Ground-space overlaps and the gap of a qutrit chain with a matrix-product ground state

On an infinite chain with the states |0⟩, |1⟩, |2⟩, Ω has amplitudes ⋯A(s₁)A(s₂)⋯, where
A(0) = [[0,0,0], [2,0,0], [0,0,0]]
A(1) = [[0,0,2], [0,−2,0], [−2,0,0]]
A(2) = [[0,3,0], [0,0,−2], [0,0,0]]
In H = Σhᵢ, each h projects 3 adjacent sites on the kernel of their density matrix in Ω. Bound the bulk gap Δ.

All bounds are rounded outwards (lower ones down, upper ones up). Percentages come from the printed bounds.

The entries of A(s₁)A(s₂)A(s₃) give the 3-site states that occur in Ω:
(1,1): −12|210⟩ + 12|221⟩
(1,2): −12|112⟩ + 18|202⟩ + 12|211⟩
(1,3): −8|111⟩ + 12|201⟩ + 12|212⟩
(2,1): −8|011⟩ + 12|020⟩ + 8|110⟩ − 8|121⟩
(2,2): −12|021⟩ − 12|102⟩ − 8|111⟩ + 12|212⟩
(2,3): −12|022⟩ − 8|101⟩ − 8|112⟩ + 8|211⟩
(3,1): 8|111⟩ − 12|120⟩
(3,2): 12|121⟩
(3,3): 12|122⟩
They span 9 of 27 dimensions. Products of length 3 span all 3×3 matrices and 4 sites have exactly 9 zero-energy states. So on any longer stretch those differ only by their end indices, and Ω is the infinite chain's only one.

Lower bounds. Let εₘ be the least nonzero level of m consecutive terms with open ends. Terms more than 2 apart commute, so their products are ≥ 0, and ‖h‖ ≤ 1. Squaring the block and adding its translates, as Knabe did, then gives Δ ≥ (mεₘ − 2²)/(m − 2), which no length below makes positive. A semidefinite program also finds a γ for which H² − γH splits into positive m-term pieces and positive distant products, so Δ ≥ γ.
m | largest matrix | εₘ ≥ | unknowns in the program | γ | seconds
3 | 46 | 0.3003 | 318 | 0.137 | 0.3
4 | 135 | 0.3092 | 3422 | 0.222 | 13
5 | 382 | 0.2921 | – | not run | 0.4

The transfer map E(X) = ΣA(s)XA(s)ᵀ is [[0,9,4], [4,4,4], [4,0,0]] on X₁₁,X₂₂,X₃₃, [[0,0,−6,−4], [0,0,−4,−6], [0,4,0,0], [4,0,0,0]] on X₁₂,X₂₁,X₂₃,X₃₂ and [[0,−4], [−4,0]] on X₁₃,X₃₁. From (x + 4)²(x + 2)(x − 4)(x − 10)(x² − 8)(x² + 40) = 0 its top eigenvalue is λ = 10, with left eigenvector L = diag(2, 3, 2) and right R = diag(15, 14, 6). The next in modulus is 6.32e^(±0.50πi), so the correlation length is 2.18.

Inner products of n-site ground states are entries of Eⁿ, here block by block:
E²: [[52,36,36], [32,52,32], [0,36,16]]; [[−16,−24,0,0], [−24,−16,0,0], [0,0,−16,−24], [0,0,−24,−16]]; [[16,0], [0,16]]
E³: [[288,612,352], [336,496,336], [208,144,144]]; [[0,0,192,208], [0,0,208,192], [−96,−64,0,0], [−64,−96,0,0]]; [[0,−64], [−64,0]]
They fix δ = ‖G_XY G_YZ − G_XYZ‖, where G projects on the zero-energy states of adjacent stretches X, Y, Z. Following Fannes, Nachtergaele and Werner, cover the chain by blocks XY of m terms, s = |X| = |Z| sites apart. Each is at least εₘ(1 − G), and those projectors add up to an operator with gap at least 1 − 2δ. Averaging over the s placements gives Δ ≥ (s/m)εₘ(1 − 2δ):
3+2+3 sites: δ ≤ 0.54, no bound
3+3+3 sites: δ ≤ 0.362, Δ ≥ (3/4)·0.3092·0.276 ≥ 0.0640
4+3+4 sites: δ ≤ 0.349, Δ ≥ (4/5)·0.2921·0.302 ≥ 0.0705
Nachtergaele's martingale method instead sorts an excitation by the leftmost site Z at which it leaves the ground space. If YZ has n sites and m terms, X is infinite and δ√n < 1, then Δ ≥ εₘ(1 − δ√n)²/m:
∞+4+1 sites: δ ≤ 0.216, δ√5 ≤ 0.483, Δ ≥ 0.3003·0.517²/3 ≥ 0.0267
∞+5+1 sites: δ ≤ 0.161, δ√6 ≤ 0.395, Δ ≥ 0.3092·0.605²/4 ≥ 0.0282
∞+6+1 sites: δ ≤ 0.088, δ√7 ≤ 0.233, Δ ≥ 0.2921·0.767²/5 ≥ 0.0343

One site has density matrix [[15,0,0], [0,28,0], [0,0,27]]/70. A single mode Σₓe^(ikx)(Oₓ − ⟨O⟩)Ω is orthogonal to Ω, so Δ is at most its energy f/S, where f and S are the Fourier sums over all x of ⟨O₀†HOₓ⟩ and of the connected Cₓ = ⟨O₀†Oₓ⟩. Cₓ and S come from unrounded values:
O | ⟨O⟩ | C₀, C₁, C₂ | f | k | S | Δ ≤
|0⟩⟨0| | 3/14 | 33/196, −9/196, 153/4900 | 0.2521 − 0.07043 cos k − (48/2975) cos 2k | π | 3/8 | 0.818
|0⟩⟨1| | 0 | 2/5, 0, −6/175 | 0.826 + 0.0111 cos 2k | π/2 | 166/315 | 1.55
|0⟩⟨2| | 0 | 27/70, 0, 0 | 0.960 − 0.0248 cos k − 0.0436 cos 2k | 0 | 27/70 | 2.32
|1⟩⟨0| | 0 | 3/14, 0, −6/175 | 0.2212 | π/2 | 43/126 | 0.649
|1⟩⟨1| | 2/5 | 6/25, 0, 0 | 0.484 + 0.0897 cos k − 0.0661 cos 2k | π | 6/25 | 1.37
|1⟩⟨2| | 0 | 27/70, 0, −54/875 | 0.686 − 0.00460 cos 2k | π/2 | 207/350 | 1.17
|2⟩⟨0| | 0 | 3/14, 0, 0 | 0.354 − 0.0396 cos 2k | 0 | 3/14 | 1.47
|2⟩⟨1| | 0 | 2/5, 0, −54/875 | 0.5577 + 0.0005329 cos 2k | π/2 | 106/175 | 0.920
|2⟩⟨2| | 27/70 | 0.237, −477/4900, 0.0518 | 0.334 − 0.0904 cos k + 0.00851 cos 2k | π | 123/200 | 0.704
Optimizing a plane wave of one tensor that replaces the A's on 1, 2, 3, 4 sites (18, 54, 162, 486 parameters, 2 s) gives Δ ≤ 0.250, 0.247, 0.243, 0.243 at k = π/2.

So 0.222 ≤ Δ ≤ 0.243, a width of 8.6% of the upper bound. Overlapping blocks reach 29% of the upper bound, and the martingale method 14%.